The one-dimensional soft-Coulomb model of H₄⁺

Three electrons on a continuous line repel by w(r) = 1/√(r² + 0.5625), in atomic units. Fixed nuclei of charges 1, 1, 1 and 1 at x = −4.75, −0.75, 1.75 and 4.75 attract each with v(x) = −1/√((x + 4.75)² + 0.5625) − 1/√((x + 0.75)² + 0.5625) − 1/√((x − 1.75)² + 0.5625) − 1/√((x − 4.75)² + 0.5625). E is the lowest doublet, and E′ the second doublet. Nuclear repulsion is not included.

Bounds, including those on v, orbital energies and Onsager's cost, are rounded outwards (lower ones down, upper ones up). Gaps come from the printed numbers.

Cutting the line at ±12 with Neumann conditions can only lower E, and v ≥ −0.373 outside. With one, two or three electrons out there, their repulsion dropped and the rest bounded as below, the energy is at least −3.183 − 0.373 = −3.556, −1.858 − 2 × 0.373 = −2.604 or −3 × 0.373 = −1.119. So a lower bound for |x| < 12 holds on the whole line, up to −3.556.

At the nuclei, v(−4.75) = −4/3 − 1/√16.5625 − 1/√42.8125 − 1/√90.8125 = −1.837, v(−0.75) = −1/√16.5625 − 4/3 − 1/√6.8125 − 1/√30.8125 = −2.142, v(1.75) = −1/√42.8125 − 1/√6.8125 − 4/3 − 1/√9.5625 = −2.193 and v(4.75) = −1/√90.8125 − 1/√30.8125 − 1/√9.5625 − 4/3 = −1.942. Inside the cuts, orbitals 1 to 4 have energies of at least −1.858, −1.604, −1.423, −1.347. Dropping w gives E ≥ −2 × 1.858 − 1.604 = −5.320.

Onsager: w is positive definite, so the three electrons with countercharges 0.5, 0.7, 0.7 and 0.6 at −4.75, −0.75, 1.75 and 4.75 have energy ≥ 0, self-terms included. In place of their repulsion, v becomes −0.5/√((x + 4.75)² + 0.5625) − 0.3/√((x + 0.75)² + 0.5625) − 0.3/√((x − 1.75)² + 0.5625) − 0.4/√((x − 4.75)² + 0.5625), at a cost of ½(3 + 0.5² + 0.7² + 0.7² + 0.6²)w(0) + 0.49w(2.5) + 0.42w(3) + 0.35w(4) + 0.42w(5.5) + 0.35w(6.5) + 0.3w(9.5) ≤ 3.631. The new levels inside the cuts give E ≥ −2 × 0.606 − 0.545 − 3.631 = −5.388, worse than dropping w.

A preliminary trial state gives E ≤ −4.19. Bazley's inequality w ≥ P[P(w + c)⁻¹P]⁻¹P − c holds for any projection P and shift c > 0. If P keeps the orbital products with energy under the cutoff −4.19 + 3c, all others stay at or above −4.19, and a finite matrix gives the bound. Projected singly, the pairs in the orbitals (1,1,2), even or odd under exchange, would trade means for harmonic means:
pair | number | ⟨w⟩ | 1/⟨1/(w + 0.02)⟩ − 0.02
(1,1) even | 1 | 0.725 | 0.557
(1,2) odd | 1.5 | 0.524 − 0.167 ≈ 0.357 | 0.300
(1,2) even | 0.5 | 0.524 + 0.167 ≈ 0.691 | 0.502
First order is about −5.320 + 0.725 + 1.5 × 0.357 + 0.5 × 0.691 ≈ −3.714. The cutoff −4.13 keeps 32 doublets and gives −4.200. The best trial state's main configurations in the first eight orbitals have these uncertified weights.
orbitals | energy | in that matrix's lowest state | in the best trial state
(1,1,4) | −2 × 1.858 − 1.347 = −5.063 | 0.2862 | 0.2761
(1,3,4) | −1.858 − 1.423 − 1.347 = −4.628 | 0.1686 | 0.1771
(1,2,3) | −1.858 − 1.604 − 1.423 = −4.885 | 0.1582 | 0.1598
(1,1,3) | −2 × 1.858 − 1.423 = −5.139 | 0.1291 | 0.1220
(1,1,2) | −2 × 1.858 − 1.604 = −5.320 | 0.0863 | 0.0795
(1,2,4) | −1.858 − 1.604 − 1.347 = −4.809 | 0.0537 | 0.0564
(2,2,4) | −2 × 1.604 − 1.347 = −4.555 | 0.0363 | 0.0381
all others | – | 0.0816 | 0.0910

Rayleigh–Ritz with walls at ±12 gives upper bounds, and gaps are relative to w's effect, 1.13.
c | cutoff | Neumann states | lower | upper | gap | time
0.02 | −4.13 | 32 | −4.200 | −4.186 | 1.2% | 60 ms
0.2 | −3.59 | 81 | −4.1961 | −4.1931 | 0.27% | 0.097 s
0.5 | −2.69 | 256 | −4.19481 | −4.19392 | 0.079% | 0.18 s
1 | −1.19 | 863 | −4.19439 | −4.19413 | 0.023% | 0.74 s
With fewer states, Neumann cuts at ±6 give −4.356 inside but only −4.386 outside, and walls there give −4.030. Neumann cuts at ±8 give −4.198 inside and −3.835 outside, and walls there give −4.191. Altogether −4.19439 ≤ E ≤ −4.19413.

The same method encloses the other state.
state | bound without w (inside the cuts) | main orbitals and weight | lower | upper | minus E
second doublet | −5.139 | (1,2,4), 41% | −4.16503 | −4.16481 | [0.02910, 0.02958]

Moving the four nuclei gives:
spacings | nuclear repulsion | that plus E | E′ − E
3, 1.5, 2 | 2.0392 | [−2.9615, −2.9601] | [0.1340, 0.1368]
3.5, 2, 2.5 | 1.6545 | [−2.8856, −2.8843] | [0.0640, 0.0663]
4, 2.5, 3 | 1.390149 | [−2.80425, −2.80398] | [0.02910, 0.02958]
4.5, 3, 3.5 | 1.1982 | [−2.73467, −2.73446] | [0.01236, 0.01278]
5.5, 4, 4.5 | 0.9385 | [−2.63859, −2.63853] | [0.00193, 0.00210]
The total rises at each step outwards.